Ground-state conditions that use the Hamiltonian: 8 electrons in 6 orbitals of the anion C=C=[N-] with its C1–C2 bond stretched to 1.80 Å

The anion C₂H₂N⁻ (SMILES C=C=[N-], with its heavy atoms numbered from the left), with its C1–C2 bond stretched from 1.35 to 1.80 Å. Its heavy atoms lie in the xy plane. Bond lengths in Å: C2–N 1.18. We keep 8 electrons in 6 localized RHF/cc-pVDZ orbitals, and freeze the other 14. Filled in the mean field: 1 = σ(C1–C2), 2 = π(C2–N), 3 = πz(C2–N), 4 = sp(C1). Empty: 5 = πz*(C2–N), 6 = π*(C2–N).

H = Σ h_pq E_pq + ½ Σ (pq|rs)(E_pq E_rs − δ_qr E_ps), where E_pq = a_p†a_q + b_p†b_q, and a and b annihilate up and down electrons. Our bounds are for this finite model, defined by these rounded integrals, with h_pq = h_qp, (pq|rs) = (qp|rs) = (rs|pq) and all others zero. Repulsion integrals under 3 were replaced by their mean field. All energies are in millihartree.
h11 = −3120, h22 = −2810, h33 = −2819, h44 = −2164, h55 = −2570, h66 = −2550, h12 = −21, h14 = −97, h16 = −15, h24 = −61, h26 = −141, h35 = −136, h46 = −122
(11|11) = 610, (11|22) = 344, (11|33) = 354, (11|44) = 376, (11|55) = 417, (11|66) = 426, (22|22) = 535, (22|33) = 484, (22|44) = 211, (22|55) = 484, (22|66) = 502, (33|33) = 522, (33|44) = 212, (33|55) = 518, (33|66) = 466, (44|44) = 513, (44|55) = 235, (44|66) = 263, (55|55) = 553, (55|66) = 496, (66|66) = 527
(12|12) = 16, (13|13) = 19, (14|14) = 23, (15|15) = 40, (16|16) = 39, (23|23) = 22, (24|24) = 6, (25|25) = 15, (26|26) = 138, (35|35) = 148, (36|36) = 14, (46|46) = 30, (56|56) = 21
(11|12) = 4, (11|14) = 10, (11|24) = 24, (11|26) = 103, (11|35) = 108, (11|46) = 12, (22|12) = −3, (22|14) = 3, (22|24) = −12, (22|26) = −54, (22|35) = −49, (22|46) = 55, (33|12) = −3, (33|14) = 3, (33|24) = −8, (33|26) = −35, (33|35) = −43, (33|46) = 48, (44|12) = 10, (44|14) = 21, (44|16) = 6, (44|24) = 8, (44|26) = 42, (44|35) = 41, (44|46) = −67, (55|14) = 3, (55|16) = 3, (55|26) = −12, (55|35) = −12, (55|46) = 50, (66|14) = 6, (66|16) = 4, (66|26) = 5, (66|46) = 50
(12|14) = 12, (12|16) = 23, (13|15) = 27, (14|16) = 15, (14|46) = −3, (23|25) = −4, (23|45) = 3, (23|56) = 18, (24|26) = 26, (24|35) = 22, (25|34) = 3, (25|36) = 14, (26|35) = 115, (26|46) = −5, (34|36) = 3, (35|46) = −5, (45|56) = 4

We want to raise a lower bound on the energy E of the lowest singlet by using that it is an eigenstate, and not just any state. The variational 2-RDM (two-electron reduced density matrix) lower bound, or bootstrap, is a semidefinite program. Its unknowns are the one- and two-body moments (expectation values), and it minimizes ⟨H⟩ under conditions that the true state meets. The moments that it finds, the minimizer, need not be those of any state. They can be taken real, and averaged over spin rotations and the changes of orbitals' signs that leave H unchanged. They obey the sum rules ⟨N⟩ = 8, ⟨E_pq N⟩ = 8⟨E_pq⟩ and ⟨S²⟩ = 0, with ⟨b_p†a_q S₊⟩ = 0 since S₊ = Σ a_p†b_p annihilates a singlet. The usual conditions are ⟨O†O⟩ ≥ 0 for every O that removes two electrons (the P condition), adds two (Q) or moves one (G), and each splits into a singlet and a triplet block by the spin of O. We first tried the removal, attachment and spin-flip conditions below on top of P, Q and G, with thresholds just under the exact ones, but together they closed under 1% of the gap. So, to give them more to do, we start with P alone. At each step we try further conditions, going on to larger ones, up to a limit, if none gains much. We shortlist them by their results, and from that list keep the cheapest that gains at least half as much as the best.

For orbital 1, say, α1 = a1†a1, β1 = b1†b1, α1′ = 1 − α1, n1 = E11, m1 = 2 − n1, S1 is its spin, and z1, s1 and d1 project on zero, single and double occupation. A configuration lists the number of electrons in each orbital. The upper bound comes from a trial state, here the lowest singlet eigenvector, at −11966.253. Its main configurations, with their weights rounded down, are 222200 94.3%, 211211 2.1%, 220220 1.7%, 202202 1.3%, 200222 0.11%, 022220 0.05%. Numbers are computed in floating point unless they are called proved. Proved bounds are rounded outwards. Unproved energies and gains can be off by 1 in their last digit, as we round them so that they add up. Working uses the printed numbers, an expectation value given without working uses the unrounded moments, and a 0 may be a small number rounded.

If O takes the state into sectors whose energies are all at least E + Δ, then ⟨O†[H, O]⟩ ≥ Δ⟨O†O⟩. With O a combination of single annihilators (removal) or creators (attachment), this is a matrix condition on the two-body moments, as in the extended Koopmans theorem. For spin flips, O is a combination of the a_p†b_q, and we add the same inequality for O†, which cancels the three-body terms.

We need proved thresholds Δ. The trial state proves E ≤ −11966.253, and P, Q and G prove these bounds on the neighbouring sectors, all rounded outwards.
Removing an electron gives a doublet, at least −11927.475. So removal energies are at least −11927.475 − (−11966.253) ≥ 38.
Adding an electron gives a doublet, at least −11408.022. So attachment energies are at least −11408.022 − (−11966.253) ≥ 558.
Flipping a spin gives a triplet, at least −11779.280. So spin-flip energies are at least −11779.280 − (−11966.253) ≥ 186.

Step 1. P alone gives −15415.791, which leaves a gap of 3449.538. We show a few of the moments, rounded, in units of 10⁻³. We mostly pick ones that differ a lot from the trial state's, or that a test below depends on.
moment | meaning | trial state | minimizer
m4 | holes in sp(C1) | 1 | 1696
z1 | σ(C1–C2) empty | 1 | −2716
m1m2 | holes in σ(C1–C2) times holes in π(C2–N) | 0 | 10790
m1m4 | holes in σ(C1–C2) times holes in sp(C1) | 0 | −3853
m3m4 | holes in πz(C2–N) times holes in sp(C1) | 0 | 3392
S1·S2 | spin correlation of σ(C1–C2) and π(C2–N) | 0 | −2196
E62 | an electron from π(C2–N) to π*(C2–N) | 16 | −1564
Against the trial state, the minimizer changes the terms of H that move no electrons by −1728.78. Among the others, it saves most on moving an electron from π(C2–N) to π*(C2–N) (−1600.87).

The largest Δ at which each condition holds in the trial state is 60 for removal, 568 for attachment and 283 for spin flips, and in the minimizer 720, 61 and −2. That leaves out the eigenvectors of the right-hand side's matrix with eigenvalues under 0.0001.

At each step we search separately for broken removal, attachment and spin-flip inequalities, and reserve up to two numbered tests for them in this step, and up to one in each later step, even if other kinds of test promise more. To find the other numbered tests, we scan thousands of simple inequalities at the minimizer, and pick a few that it breaks, favouring short ones with a large estimated gain.

(1) This tests the energy of adding an electron to σ(C1–C2) and sp(C1), with O = −a1† + 3 a4†. We write out the commutator's largest terms, with the moments as plain numbers, and add the others last.
⟨O†[H, O]⟩ = ⟨−1799.25 m1m4 − 817.5 E41m2 − 949.5 m3m4 − 4554 z4 − 163.5 m1m2 − 834 E41m3 − 580 z1 + …⟩ = −1799.25(−3.853) − 817.5(−3.9668) − 949.5(3.3918) − 4554(0.7028) − 163.5(10.7902) − 834(2.0078) − 580(−2.7157) + (−1086.52) ≈ 804.19
⟨O†O⟩ = ⟨½ m1 + (9/2) m4 + 3 E41⟩ = 9.7828
With Δ = 558, ⟨O†[H, O]⟩ − Δ⟨O†O⟩ = 804.19 − 558(9.7828) ≈ −4654.61, which is impossible. The trial state gives 5.3.

(2) This tests the energy of flipping a spin in σ(C1–C2), with O = a1†b1.
⟨[O†, [H, O]]⟩ = ⟨(92/3) E62m1 + (128/3) S1·S2 − (184/3) E61E12 + 104 S1·S6 + 54 E41 + 16 E42m1 + 21 m4E41 + …⟩ = (92/3)(7.2306) + (128/3)(−2.1958) − (184/3)(1.4118) + 104(−0.5528) + 54(1.0039) + 16(1.4705) + 21(0.9701) + (−16.26) ≈ 65.82
⟨O†O + OO†⟩ = ⟨m1 − 2 z1⟩ = 3.7104
With Δ = 186, ⟨[O†, [H, O]]⟩ − Δ⟨O†O + OO†⟩ = 65.82 − 186(3.7104) ≈ −624.31, which is impossible. The trial state gives 0.01.

(3) X = −m1 − m4, the electrons in σ(C1–C2) and sp(C1) less 4, takes integer values, so X² ≥ X.
⟨X⟩ = ⟨−m1 − m4⟩ = −(−1721) − 1696 = 25
⟨X²⟩ = ⟨m1 + m4 + 2 z1 + 2 z4 + 2 m1m4⟩ = −1721 + 1696 + 2(−2716) + 2(703) + 2(−3853) = −11757
⟨½X(X − 1)⟩ = ½(−11757) − ½(25) = −5891, which is impossible. The trial state gives 5.7.

Erdahl's T2 condition is ⟨O†O + OO†⟩ ≥ 0 for any sum O of products of a creator followed by two annihilators. The three-body terms cancel. Three sets in braces give the orbitals for each of O's three factors. We can ask that a few orbitals have a positive reduced density matrix, with only the electron numbers and spins that the other orbitals can complete. Its higher moments are new unknowns, shared with any other condition on those orbitals.
A condition's cost is its number of Lagrange multipliers: one for an equation or inequality, and r(r + 1)/2 for each spin block with r rows, which makes 2034 for P, Q and G. Its least eigenvalue is that of its matrix at the current minimizer, in the moments' units, with a row for each distinct product of operators. Its gain is the rise in the bound when we add it and solve again. A density matrix has a row for each allowed state. Higher moments are chosen to make the least eigenvalue as large as possible, even where kept conditions share them.
To search for good orbitals for a type of condition, we estimate the gains of many choices, solve with up to three of the most promising, and list the best. Other candidates may just take the orbitals of a numbered test. In all we solve with 15 conditions, and list 12. From a long list like this one we also drop some at random, but never the best of all.
condition | cost | least eigenvalue | gain
(3) alone | 1 | – | 1293.606
(2) alone | 1 | – | 518.725
(1) alone | 1 | – | 195.922
density matrix of {1,4} | 15 | −741 | 1901.605
removal energies ≥ 38 | 21 | – | 0.000
attachment energies ≥ 558 | 21 | – | 294.570
T2 on {1,4}†{2}{3,5} | 46 | −4383 | 1487.407
triplet Q | 120 | −1000 | 1806.446
singlet Q | 231 | −2994 | 2375.459
triplet G | 666 | −5992 | 2709.100
singlet G | 666 | −11983 | 3430.795
spin-flip energies ≥ 186 | 666 | – | 2194.783
We keep the density matrix of {1,4}, and the gap falls to 1547.933.

Step 2.
moment | meaning | trial state | minimizer
m4 | holes in sp(C1) | 1 | 975
S2·S3 | spin correlation of π(C2–N) and πz(C2–N) | −6 | 580
E53 | an electron from πz(C2–N) to πz*(C2–N) | 4 | −50
E42m1 | an electron from π(C2–N) to sp(C1), times holes in σ(C1–C2) | 0 | 3205
E42m3 | an electron from π(C2–N) to sp(C1), times holes in πz(C2–N) | 2 | −3065
With K = n5 + n6 electrons excited, ⟨K(K − 1)⟩/⟨K⟩ would be 1 for double excitations alone. It is 1.09 in the trial state and 2.59 in the minimizer, whose excitations come in larger bunches.

(4) This tests the energy of flipping a spin in π(C2–N), sp(C1) and π*(C2–N), with O = a2†b4 + 4 a4†b4 − a4†b6.
⟨[O†, [H, O]]⟩ = ⟨520 E42m3 + (640/3) E42m1 + 599 E42m2 + (812/3) E64m1 − (1513/3) E64E42 − 244.5 E53E64 + 374 + …⟩ = 520(−3.0653) + (640/3)(3.205) + 599(−0.7916) + (812/3)(−1.5791) − (1513/3)(−0.8084) − 244.5(−1.564) + 374 + 828.17 ≈ 180.47
⟨O†O + OO†⟩ = ⟨1 + ½ m2 + 16 m4 − ½ n6 − 32 z4 − ½ m2m4 + ½ m4n6 + ⅔ S2·S4 + ⅔ S4·S6 − 4 E42 + 8 m4E42 + 4 E64 − 8 E64m4 + 2 E24E64⟩ = 18.7097
With Δ = 186, ⟨[O†, [H, O]]⟩ − Δ⟨O†O + OO†⟩ = 180.47 − 186(18.7097) ≈ −3299.53, which is impossible. The trial state gives 207.66.

T2′ extends T2 by letting each of its two squares add its own single annihilators, on any of the same orbitals, to O.
(5) This tests the amplitude for moving an electron from π(C2–N) to sp(C1) with the T2′ operators u = a1, v = b4†a1b2 and w = b2†a6b6, writing (u,v) for ⟨u†v + vu†⟩.
⟨uu†⟩ = ⟨α1′⟩ = ⟨½ m1⟩ = ½(25) = 12.5
(v,v) = ⟨α1β2β4′ + α1′β2′β4⟩ = ⟨½ m4 + ¼ m1m2 − ¼ m1m4 − ¼ m2m4 − ⅓ S1·S2 + ⅓ S1·S4 − ⅓ S2·S4⟩ = ½(975) + ¼(665) − ¼(0) − ¼(−581) − ⅓(−466) + ⅓(0) − ⅓(−19) ≈ 961
(w,w) = ⟨β2′α6β6 + β2α6′β6′⟩ = ⟨1 − ½ m2 − n6 + d6 + ½ m2n6⟩ = 1000 − ½(−52) − 664 + 276 + ½(214) = 745
⟨vu†⟩ = ⟨−b4†b2α1′⟩ = ⟨−⅓ E42m1 + ⅙ E41E12⟩ = −⅓(3205) + ⅙(1316) = −849
⟨wu†⟩ = ⟨a6†b6†b2a1⟩ = ⟨½ E61E62⟩ = ½(−926) = −463
(v,w) = 0
For O = 4u + 2v + w and R = 2v + w, ⟨R†R + OO†⟩ = 16(12.5) + 4(961) + 745 + 16(−849) + 8(−463) + 4(0) = −12499, which is impossible. The trial state gives 998.

The stability condition is ⟨[O†, [H, O]]⟩ ≥ 0 for every combination O of the E_pq, which keeps N and S and so can't lower the energy.
We solve with 17 conditions, and list 12.
condition | cost | least eigenvalue | gain
(4) alone | 1 | – | 107.876
(5) alone | 1 | – | 74.754
(5) with any coefficients | 6 | −606 | 81.630
attachment energies ≥ 558 | 21 | – | 54.420
removal energies ≥ 38 | 21 | – | 0.000
T2 on {1}†{3}{1,2,4,6} | 46 | −2236 | 203.599
triplet Q | 120 | −884 | 893.101
singlet Q | 231 | −1142 | 911.963
stability condition | 666 | – | 66.063
triplet G | 666 | −2303 | 1195.536
singlet G | 666 | −4415 | 1531.185
spin-flip energies ≥ 186 | 666 | – | 849.327
We keep triplet Q, and the gap falls to 654.832.

Step 3.
moment | meaning | trial state | minimizer
S1·S2 | spin correlation of σ(C1–C2) and π(C2–N) | 0 | −648
S1·S3 | spin correlation of σ(C1–C2) and πz(C2–N) | 0 | 509
E42m1 | an electron from π(C2–N) to sp(C1), times holes in σ(C1–C2) | 0 | 1291
E41E12 | electrons from σ(C1–C2) to sp(C1) and from π(C2–N) to σ(C1–C2) | 0 | −1291
E62E53 | electrons from π(C2–N) to π*(C2–N) and from πz(C2–N) to πz*(C2–N) | −283 | −1124
⟨K(K − 1)⟩/⟨K⟩ is 2.18, against 1.09 in the trial state.

(6) This tests the energy of flipping a spin in σ(C1–C2), π(C2–N) and sp(C1), with O = 2 a1†b1 + a2†b4.
⟨[O†, [H, O]]⟩ = ⟨(608/3) S1·S3 + (391/3) S1·S2 − (1301/6) E61E12 − 129.5 E64m4 − 123 E62m2 − 57.5 E62E53 + 92.5 m2n6 + …⟩ = (608/3)(0.5089) + (391/3)(−0.6482) − (1301/6)(−0.3336) − 129.5(−0.5379) − 123(−0.5299) − 57.5(−1.1236) + 92.5(0.6492) + 454.05 ≈ 804.53
⟨O†O + OO†⟩ = ⟨4 m1 + ½ m2 + ½ m4 − 8 z1 − ½ m2m4 + ⅔ S2·S4 + (4/3) E42m1 − (8/3) E41E12⟩ = 5.7014
With Δ = 186, ⟨[O†, [H, O]]⟩ − Δ⟨O†O + OO†⟩ = 804.53 − 186(5.7014) ≈ −255.93, which is impossible. The trial state gives 21.81.

(7) An odd number of electrons in π(C2–N) leaves a net spin. With Y = m2 − 1 and T = 2 S1 + S2, Y + 2Tz is odd, so its square is at least 1, and averaging over rotations gives 3Y² + 4T² ≥ 3.
⟨Y²⟩ = ⟨1 − m2 + 2 z2⟩ = 1000 − 310 + 2(−92) = 506
⟨T²⟩ = ⟨3 s1 + ¾ s2 + 4 S1·S2⟩ = 3(17) + ¾(494) + 4(−648) = −2170.5
⟨3Y² + 4T² − 3⟩ = 3(506) + 4(−2170.5) − 3000 = −10164, which is impossible. The trial state gives 0.1.

Doublet or quartet limits O to that spin.
We solve with 13 conditions, and list 11.
condition | cost | least eigenvalue | gain
(6) alone | 1 | – | 6.138
(7) alone | 1 | – | 8.027
density matrix of {1,2} | 15 | −246 | 12.012
removal energies ≥ 38 | 21 | – | 0.000
attachment energies ≥ 558 | 21 | – | 0.000
T2 on {2,4}†{1}{1,2,6} | 65 | −1013 | 61.663
doublet T2 on {1,2}†{1,2,4}{1,2,4} | 171 | −1909 | 71.999
singlet Q | 231 | −953 | 468.503
triplet G | 666 | −1614 | 452.434
singlet G | 666 | −1574 | 641.609
spin-flip energies ≥ 186 | 666 | – | 350.704
The last addition has cut the gain of attachment energies ≥ 558 from 54.420 to 0.000. We keep singlet Q, and the gap falls to 186.329.

Step 4.
moment | meaning | trial state | minimizer
m3n5 | holes in πz(C2–N) times electrons in πz*(C2–N) | 95 | 453
m3n6 | holes in πz(C2–N) times electrons in π*(C2–N) | 28 | 450
n5n6 | electrons in πz*(C2–N) times electrons in π*(C2–N) | 27 | 449
E53² | a pair from πz(C2–N) to πz*(C2–N) | −261 | −634
E62E53 | electrons from π(C2–N) to π*(C2–N) and from πz(C2–N) to πz*(C2–N) | −283 | −1254
Against the trial state, the minimizer changes the terms of H that move no electrons by +156.71. Among the others, it saves most on moving two electrons from π(C2–N) and πz(C2–N) to πz*(C2–N) and π*(C2–N) (−207.61).
⟨K(K − 1)⟩/⟨K⟩ is 2.93, against 1.09 in the trial state.

(8) This tests the energy of flipping a spin in πz(C2–N) and πz*(C2–N), with O = −a3†b3 + 4 a3†b5 + 4 a5†b3.
⟨[O†, [H, O]]⟩ = ⟨12912 − 6564 m3 − 5848 n5 − 407 E62E53 − 654 E52E63 + 500 E53² + 848 n6 + …⟩ = 12912 − 6564(0.2271) − 5848(0.2283) − 407(−1.2539) − 654(0.6294) + 500(−0.6343) + 848(0.2333) + (−506.54) ≈ 9559.08
⟨O†O + OO†⟩ = ⟨32 − 15 m3 − 16 n5 − 2 z3 + 16 m3n5 + (64/3) S3·S5 + 8 E53 − 16 E53m3 − 32 E53²⟩ = 52.693
With Δ = 186, ⟨[O†, [H, O]]⟩ − Δ⟨O†O + OO†⟩ = 9559.08 − 186(52.693) ≈ −241.82, which is impossible. The trial state gives 4695.27. Mixing in 241.82/4937.09 ≈ 5% of the trial state would repair it, so alone it can close at most that much of the gap.

(9) This tests the amplitude for moving two electrons from π(C2–N) and πz(C2–N) to πz*(C2–N) and π*(C2–N) with the T2 operators u = b6†a5a6, v = b2†a3a6 and w = b6†a2a3.
(u,u) = ⟨α5α6β6′ + α5′α6′β6⟩ = ⟨½ n6 − d6 + ⅔ S5·S6⟩ = 5
(v,v) = ⟨β2′α3α6 + β2α3′α6′⟩ = ⟨½ m3 − ¼ m2m3 + ¼ m2n6 − ¼ m3n6 + ⅓ S2·S3 + ⅓ S2·S6 + ⅓ S3·S6⟩ = 0
(w,w) = ⟨α2α3β6′ + α2′α3′β6⟩ = ⟨1 − ½ m2 − ½ m3 − ½ n6 + ¼ m2m3 + ¼ m2n6 + ¼ m3n6 + ⅓ S2·S3 + ⅓ S2·S6 + ⅓ S3·S6⟩ = 990
(u,v) = ⟨−a3†b6†b2a5⟩ = ⟨−⅙ E32E65 − ⅓ E62E35⟩ = −2
(u,w) = ⟨a5†a6†a3a2⟩ = ⟨⅙ E52E63 − ⅙ E62E53⟩ = 314
(v,w) = ⟨a6†b6†b2a2⟩ = ⟨½ E62²⟩ = −312
For O = 3u − 2v − w, (O,O) = 9(5) + 4(0) + 990 − 12(−2) − 6(314) + 4(−312) = −2073, which is impossible. The trial state gives 486.

We solve with 13 conditions, and list 9.
condition | cost | least eigenvalue | gain
(8) alone | 1 | – | 0.129
(9) with any coefficients | 6 | −165 | 92.477
removal energies ≥ 38 | 21 | – | 0.004
attachment energies ≥ 558 | 21 | – | 0.000
doublet T2 on {2,5}†{2,5}{3,6} | 136 | −283 | 100.430
T2 on {3,5,6}†{1}{2,3,5} | 216 | −304 | 106.726
triplet G | 666 | −5.0 | 0.119
spin-flip energies ≥ 186 | 666 | – | 0.830
singlet G | 666 | −526 | 182.091
We keep (9) with any coefficients, and the gap falls to 93.852.

Step 5.
moment | meaning | trial state | minimizer
m3 | holes in πz(C2–N) | 59 | 168
m4 | holes in sp(C1) | 1 | 29
m3m4 | holes in πz(C2–N) times holes in sp(C1) | 0 | 15
n5n6 | electrons in πz*(C2–N) times electrons in π*(C2–N) | 27 | 261
E62E53 | electrons from π(C2–N) to π*(C2–N) and from πz(C2–N) to πz*(C2–N) | −283 | −909
⟨K(K − 1)⟩/⟨K⟩ is 2.06, against 1.09 in the trial state.

(10) This tests the energy of adding an electron to sp(C1), with O = a4†.
⟨O†[H, O]⟩ = ⟨117.5 m4n5 + 124 m4n6 − 106 m3m4 − 41 m4 + 30 S4·S6 − 100.5 E64m4 − 513 z4 + …⟩ = 117.5(0.0282) + 124(0.0204) − 106(0.0152) − 41(0.0292) + 30(−0.0286) − 100.5(−0.0063) − 513(0.0012) + 2.82 ≈ 5.01
⟨O†O⟩ = ⟨½ m4⟩ = 0.0146
With Δ = 558, ⟨O†[H, O]⟩ − Δ⟨O†O⟩ = 5.01 − 558(0.0146) ≈ −3.14, which is impossible. The trial state gives 0.44.

(11) This tests the amplitude for moving two electrons from π(C2–N) and πz(C2–N) to πz*(C2–N) and π*(C2–N) with the T2 operators u = b3†a3a6, v = b3†a2a5 and w = b5†a2a3.
(u,u) = ⟨α3β3′α6 + α3′β3α6′⟩ = ⟨½ m3 − z3 + ⅔ S3·S6⟩ = 7
(v,v) = ⟨α2β3′α5 + α2′β3α5′⟩ = ⟨½ m2 − ¼ m2m3 − ¼ m2n5 + ¼ m3n5 + ⅓ S2·S3 + ⅓ S2·S5 + ⅓ S3·S5⟩ = 27
(w,w) = ⟨α2α3β5′ + α2′α3′β5⟩ = ⟨1 − ½ m2 − ½ m3 − ½ n5 + ¼ m2m3 + ¼ m2n5 + ¼ m3n5 + ⅓ S2·S3 + ⅓ S2·S5 + ⅓ S3·S5⟩ = 940
(u,v) = ⟨a3†a6†a5a2⟩ = ⟨⅙ E32E65 − ⅙ E62E35⟩ = 3
(u,w) = ⟨a6†b5†b3a2⟩ = ⟨⅙ E52E63 + ⅓ E62E53⟩ = −236
(v,w) = ⟨−a5†b5†b3a3⟩ = ⟨−½ E53²⟩ = 221
For O = 3u − 2v + w, (O,O) = 9(7) + 4(27) + 940 − 12(3) + 6(−236) − 4(221) = −1225, which is impossible. The trial state gives 422. So alone it can close at most 1225/1647 ≈ 74% of the gap.

We solve with 12 conditions, and list 10.
condition | cost | least eigenvalue | gain
(11) alone | 1 | – | 34.280
(10) alone | 1 | – | 1.243
(11) with any coefficients | 6 | −89 | 38.336
removal energies ≥ 38 | 21 | – | 0.003
attachment energies ≥ 558 | 21 | – | 2.867
T2 on {2,6}†{3,5}{3,5} | 39 | −159 | 42.462
doublet T2 on {2,3,5,6}†{5}{3,5,6} | 210 | −158 | 45.955
triplet G | 666 | −40 | 13.880
spin-flip energies ≥ 186 | 666 | – | 16.593
singlet G | 666 | −259 | 90.927
The last addition has raised the gain of attachment energies ≥ 558 from 0.000 to 2.867. We keep doublet T2 on {2,3,5,6}†{5}{3,5,6}, and the gap falls to 47.897.

How much does the threshold matter? The least spin-flip energy, from the sectors' lowest eigenvalues, is 283.3. We impose the spin-flip condition with several thresholds, valid or not.
Δ | bound at the start | with our other additions
−14 | −15415.791 | −12012.889
186 | −13221.008 | −12005.312
288 | −12443.708 | −11999.970
313 | −12314.720 | −11989.514
383 | over 100 above the trial state | over 100 above the trial state
From Δ = 383 on, a result lies above the trial state's −11966.253. So a threshold that is only guessed can give a false bound.

Our five additions cost 582. Leaving out each addition in turn would lose 0.066, 497.363, 541.444, 35.069 and 45.955. For comparison, P, Q and G leave 2.626 alone, or 0.606 with all of T2′.

For the conditions that we kept, the Lagrange multipliers write H as a constant plus terms with nonnegative expectation values (a sum-of-squares certificate, too long to print). Rounding them and the trial state, checking in exact arithmetic and rounding the result outwards proves −12014.150 ≤ E ≤ −11966.253.
Evaluating the certificate in the trial state shows where the remaining gap is, rounded so as to add up: 1.223 in P, 0.009 in the density matrix of {1,4}, 12.014 in triplet Q, 10.342 in singlet Q, 12.066 in (9) with any coefficients and 12.243 in doublet T2 on {2,3,5,6}†{5}{3,5,6}.